Temple's bound by hand for the lowest Pᵉ level of charges −3, −1, +13 with masses 4, 1, 36

Particles 1, 2 and 3 have charges −3, −1, +13 and masses 4, 1, 36, and move in continuous space. With ħ = 1,
H = p₁²/8 + p₂²/2 + p₃²/72 − 39/r₁ − 13/r₂ + 3/r₁₂,
where r₁ and r₂ are measured from particle 3 and p₃ = −p₁ − p₂.
The Pᵉ sector has L = 1 and even parity. It has no s orbitals, so its continuum starts at E∞ = −684.45, the 2p energy of the pair (1, 3), whose reduced mass is 3.6. Enclose its lowest level E₁ with a single exponential, relative to the binding energy B = E∞ − E₁.

Bounds are rounded outwards (lower ones down, upper ones up). Gaps and the final percentages come from the printed numbers.

Removing the recoil. Particle 3's kinetic energy and a share of particle 1's attraction form a hydrogenic problem, with no s wave in this sector, so p₃²/72 − 3.9/r₁ ≥ −36 × 3.9²/8. That leaves an atom with a fixed centre:
H ≥ H′ = p₁²/8 + p₂²/2 − 35.1/r₁ − 13/r₂ + 3/r₁₂ − 68.445

The next level. Removing the positive term 3/r₁₂ lowers the first levels to −705.575 (2p2p), −693.83888… (2p3p) and −689.73125 (2p4p). On 2p2p and 2p3p, r₁₂ has the matrix D ≈ [0.38658, −0.13563; −0.13563, 0.96241], and by Cauchy–Schwarz 1/r₁₂ is at least the operator that is D⁻¹ on them and 0 elsewhere (Bazley's projection). Adding 3D⁻¹ to their energies gives [−697.41098, 1.15053; 1.15053, −690.55956], with eigenvalues −697.599 and −690.372. 2p4p and the higher states stay put, so, rounding down, E₂ ≥ −690.38. With no level in between, (H − E₁)(H + 690.38) ≥ 0, which is Temple's E₁ ≥ ⟨H⟩ − σ²/(−690.38 − ⟨H⟩) for a state with ⟨H⟩ < −690.38 and variance σ².

An uncorrelated function. Take φ = A exp(−70.2r₁ − 2.6r₂), with wⱼ = xⱼ + iyⱼ, A = w₁z₂ − z₁w₂ and θᵢ the angle at particle i:
Hφ/φ ≈ −687.9239 − 689/(90r₂) + 3/r₁₂ − 5.07 cos θ₃.
Here ⟨1/r₂⟩ = 1.3, ⟨1/r₁₂⟩ ≈ 1.2982 and ⟨cos θ₃⟩ = 0, so ⟨H⟩ ≈ −687.9239 − 9.9522 + 3.8946 = −693.9815, which rounds up to −693.981. Also ⟨1/r₁₂²⟩ ≈ 2.2443, ⟨1/r₂²⟩ = 169/75, ⟨1/(r₂r₁₂)⟩ ≈ 2.2450, ⟨cos² θ₃⟩ = 0.2 and ⟨cos θ₃/r₁₂⟩ ≈ 0.015877. The covariances of 1/r₂, 1/r₁₂ and cos θ₃ are
[0.56333, 0.55734, 0; 0.55734, 0.55898, 0.015877; 0, 0.015877, 0.20000].
Weighted by the coefficients in Hφ/φ, the diagonal gives 33.02 + 5.03 + 5.14 and the cross terms −26.08, so σ² ≈ 17.11. Subtracting 17.11/3.601 gives −698.74 ≤ E₁ ≤ −693.981.

A correlated function. Take φ = A exp(−70.2r₁ − 4.4r₂ − 0.4r₁₂):
Hφ/φ ≈ −694.49889 − 178/(45r₂) + 4/r₁₂ − 7.02 cos θ₁ − 1.76 cos θ₂ − 8.58 cos θ₃.
Here ⟨1/r₂⟩ ≈ 2.39909, ⟨1/r₁₂⟩ ≈ 2.38995, ⟨cos θ₁⟩ ≈ 0.0623917, ⟨cos θ₂⟩ ≈ 0.995431 and ⟨cos θ₃⟩ ≈ 0.00567197, so ⟨H⟩ ≈ −694.49889 − 9.48973 + 9.55980 − 0.43799 − 1.75196 − 0.04867 = −696.66744, which rounds up to −696.667. The covariances of 1/r₂, 1/r₁₂, cos θ₁, cos θ₂ and cos θ₃ are
[1.91591, 1.85744, 0.0529186, −0.00983922, −5.60639e-5; 1.85744, 1.87562, −6.05414e-4, −0.00965911, 0.0529186; 0.0529186, −6.05414e-4, 0.199488, −2.75188e-4, −0.198165; −0.00983922, −0.00965911, −2.75188e-4, 1.40158e-4, −2.80320e-4; −5.60639e-5, 0.0529186, −0.198165, −2.80320e-4, 0.200055].
Weighted by the coefficients in Hφ/φ, the diagonal gives 29.9771 + 30.0099 + 9.8308 + 0.0004 + 14.7273 and the cross terms −83.3288, so σ² ≈ 1.217. Subtracting 1.217/6.287 gives −696.861 ≤ E₁ ≤ −696.667.

For scale, a separate calculation with 111 Hylleraas terms gives −696.6736116 ≤ E₁ ≤ −696.6736036, whose upper end gives B ≈ 12.2. These are several choices of exp(−αr₁ − βr₂ + γr₁₂), some tuned on a coarse grid:
choice | α, β, γ | E₁ ≤ | σ² | E₁ ≥ | gap/B
hydrogenic | 70.2, 6.3243…, 0 | −695.591 | 52.5 | −705.67 | 0.83
tuned for ⟨H⟩ at γ = 0 | 70.2, 4.8, 0 | −696.642 | 15.3 | −699.09 | 0.20
tuned for Temple at γ = 0 | 70.2, 2.6, 0 | −693.981 | 17.11 | −698.74 | 0.39
tuned for ⟨H⟩ | 70.2, 4.6, −0.3 | −696.6699 | 2.43 | −697.057 | 0.032
tuned for Temple | 70.2, 4.4, −0.4 | −696.667 | 1.217 | −696.861 | 0.016
exact cusps | 70.2, 6.3243…, 1.2 | −696.257 | 221 | −733.9 | 3.1

One more term, ψ = (1 + t f) A exp(−70.2r₁ − 4.4r₂ − 0.4r₁₂), with t chosen for the lower bound:
f | t | E₁ ≤ | σ² | E₁ ≥ | gap/B
r₁₂ | −0.022 | −696.669 | 1.17 | −696.856 | 0.015
r₁₂² | −0.038 | −696.670 | 1.08 | −696.842 | 0.014
r₁r₂ cos θ₃ | 0.076 | −696.667 | 1.07 | −696.838 | 0.014
r₂² | 0.25 | −696.609 | 1.46 | −696.844 | 0.019
The table leaves out f = (r₁ − r₂)², r₁r₂, r₁, r₂ and (r₁₂ − r₂), each of which removes under 3% of the lower bound's error. For f = r₁r₂ cos θ₃, in Lehmann's form, E₁ ≥ −690.38 + ‖(H + 690.38)ψ‖²/⟨ψ|H + 690.38|ψ⟩ ≈ −690.38 − (40.749 − 3.8087t + 24.936t²)/(6.2874 + 0.0078154t − 0.045406t²), which at t = 0.076 is at least −696.838.

Measured from −696.6736036, that function's upper bound is 0.054% of B higher and its lower bound 1.3% lower, against 73% without repulsion. Bazley's small matrix itself gives E₁ ≥ −697.60, which is 7.6% lower.